Band minimum with Rashba spin–orbit coupling, in a centred rectangular lattice with plane group cm

A spin-½ particle in the infinite plane has H = p² + 0.5 p₁σy − 0.5 p₂σx + V, where p₁ and p₂ are the components of −i∇ along ∇x and across it (on the side of ∇y), and

V = −0.4 C₁ − 0.3 C₂
C₁ = cos x cos y
C₂ = sin 2y

The coordinates are the phases bᵢ·r of the conventional cell's reciprocal basis, so ∇² = ∂x² + 0.5∂y², with energies in units of ħ²b₁²/2m. Reciprocal vectors G = (h, j) have integer entries with h + j even, and |G|² = h² + 0.5j². Bound its least energy E₁ over all Bloch vectors.

Bounds are rounded outwards (lower ones down, upper ones up), and squared distances are rounded up. Percentages come from the printed numbers.

Term by term V ≥ −(0.4×1 + 0.3×1) = −0.7, and subdividing the cell proves V ≥ v = −0.61. First bound E₀, the least energy of p² + V, whose eigenfunction is positive and so fully symmetric.

function | t = p² | mean square
f₁ = 1 | 0 | 1
f₂ = cos x cos y | 1.5 | 1/4
f₃ = cos x sin y | 1.5 | 1/4
f₄ = cos 2y | 2 | 1/2
f₅ = sin 2y | 2 | 1/2
f₆ = cos 2x | 4 | 1/2
f₇ = cos x sin 3y | 5.5 | 1/4
f₈ = cos 2x cos 2y | 6 | 1/4

C₁f₁ = f₂
C₂f₁ = f₅
Vf₁ = −0.4 f₂ − 0.3 f₅
C₁f₂ = (1/4) f₁ + (1/4) f₄ + (1/4) f₆ + (1/4) f₈
C₂f₂ = (1/2) f₃ + (1/2) f₇
Vf₂ = −0.1 f₁ − 0.15 f₃ − 0.1 f₄ − 0.1 f₆ − 0.15 f₇ − 0.1 f₈

Orthogonal to f₁ and f₂, p² + V ≥ t + v ≥ 1.5 − 0.61 = 0.89. So E = −0.058 is a lower bound if the Schur complement of p² + V − E on f₁ and f₂ is nonnegative. Each other function lowers that by at most the product of its couplings over t + v − E, which leaves [[a, b], [b, c]], with
a = 0.058 − 0.045/1.448 ≥ 0.0269
c = 0.3895 − 0.005625/0.948 − 0.005/1.448 − 0.005/3.448 − 0.005625/4.948 − 0.0025/5.448 ≥ 0.377
b = −0.1
As a > 0 and ac ≥ b², E₀ ≥ −0.058. From above, f₁ + u f₂ has energy (−0.2 u + 0.375 u²)/(1 + 0.25 u²), and u = 0.26 gives E₀ ≤ −0.026. More functions give −0.04909 ≤ E₀ ≤ −0.04908.

Without V the least energy is min [p² − 0.5 |p|] = −0.0625, so E₁ ≥ −0.6725. Multiplying the minimizing spinor plane wave by that eigenfunction gives E₁ ≤ E₀ − 0.0625 ≤ −0.1115. Completing squares, H = (p₁ + 0.25σy)² + (p₂ − 0.25σx)² − 0.125 + V. A gauge field, even a matrix one, can't bring the kinetic energy below that of the spinor's modulus, so this diamagnetic inequality gives E₁ ≥ E₀ − 0.125 ≥ −0.1741. Or give a share s of p² to the spin terms and the rest to V, and add the two parts' least energies. These rows include the best of s = 0.1, 0.2, …, 0.9:

s | spin part ≥ | lattice part ≥ | E₁ ≥
0.3 | −0.2084 | −0.0700 | −0.2784
0.5 | −0.1250 | −0.0972 | −0.2222
0.7 | −0.0893 | −0.1556 | −0.2449

V's symmetries, with the spin turned to match, and time reversal leave 1/4 of the zone, a quadrilateral with corners Γ = (0, 0), (0, 1), (3/4, 0) and (1/4, 1). Keep 86 spinor waves, and use H ≥ p² − 0.5 |p| − 0.61 on the rest, with |p| ≥ |G| − max |k|, in a Schur complement at energy 0.6, to get a lower matrix. Cut the domain into cells, and let μ be the lower matrix's least eigenvalue at k, which is at most the lowest band there. For any point c, μ − |k − c|² is concave in k, so its least value at the corners bounds the whole cell. With rounded entries, eight triangles give E₁ ≥ −0.1297:

corners | μ there | c | squared distance to c | least difference
Γ, (0, 1/2), (1/8, 1/2) | −0.0576, −0.1057, −0.1015 | (0.05, 0.35) | 0.0638, 0.0138, 0.0169 | −0.1214
Γ, (3/8, 0), (1/4, 1/4) | −0.0576, −0.1024, −0.1129 | (0.25, 0.1) | 0.0675, 0.0207, 0.0113 | −0.1251
Γ, (1/2, 1/2), (1/8, 1/2) | −0.0576, 0.0034, −0.1015 | (0.17, 0.28) | 0.0681, 0.1331, 0.0263 | −0.1297
(0, 1/2), (0, 1), (1/8, 1/2) | −0.1057, 0.0653, −0.1015 | (0.05, 0.5) | 0.0025, 0.1275, 0.0057 | −0.1082
(1/8, 1/2), (0, 1), (1/4, 1) | −0.1015, 0.0653, 0.0508 | (1/8, 1/2) | 0, 0.1407, 0.1407 | −0.1015
(1/8, 1/2), (1/2, 1/2), (1/4, 1) | −0.1015, 0.0034, 0.0508 | (0.17, 0.5) | 0.0021, 0.1089, 0.1314 | −0.1055
(1/4, 1/4), (3/8, 0), (1/2, 1/2) | −0.1129, −0.1024, 0.0034 | (0.3, 0.15) | 0.0075, 0.0169, 0.1013 | −0.1204
(3/8, 0), (3/4, 0), (1/2, 1/2) | −0.1024, 0.0508, 0.0034 | (0.39, 0.06) | 0.0021, 0.1314, 0.1089 | −0.1055

Ritz's value at about (0.252, 0), found by the bisection below, gives E₁ ≤ −0.116290. The slack is the distance to the best upper bound, as a share of E₀ − E₁ ≈ 0.0672. Now bisect the worst cell repeatedly, each half keeping its parent's bound if that is better. Here the corner values and distances aren't rounded.

method | E₁ ≥ | slack | time
diamagnetic | −0.1741 | 86% | –
sharing, s = 0.5 | −0.2222 | 158% | –
two triangles | −0.1951 | 117% | 15 ms
eight triangles | −0.1274 | 17% | 95 ms
30 triangles | −0.11699 | 1.0% | 0.4 s
120 triangles | −0.116292 | 0.0030% | 1.4 s

So −0.116292 ≤ E₁ ≤ −0.116290. At Γ the band is at least −0.0576, so the minimum isn't there. The spin terms gain between 1.07 and 1.08 times what they do without V. At other couplings:

spin–orbit terms times | E₀ − E₁ | without V | a near-best k
0.5 | [0.0167, 0.0168] | 0.0156 | (0.13, 0)
1 | [0.0672, 0.0673] | 0.0625 | (0.25, 0)
1.5 | [0.1533, 0.1534] | 0.1406 | (0.39, 0)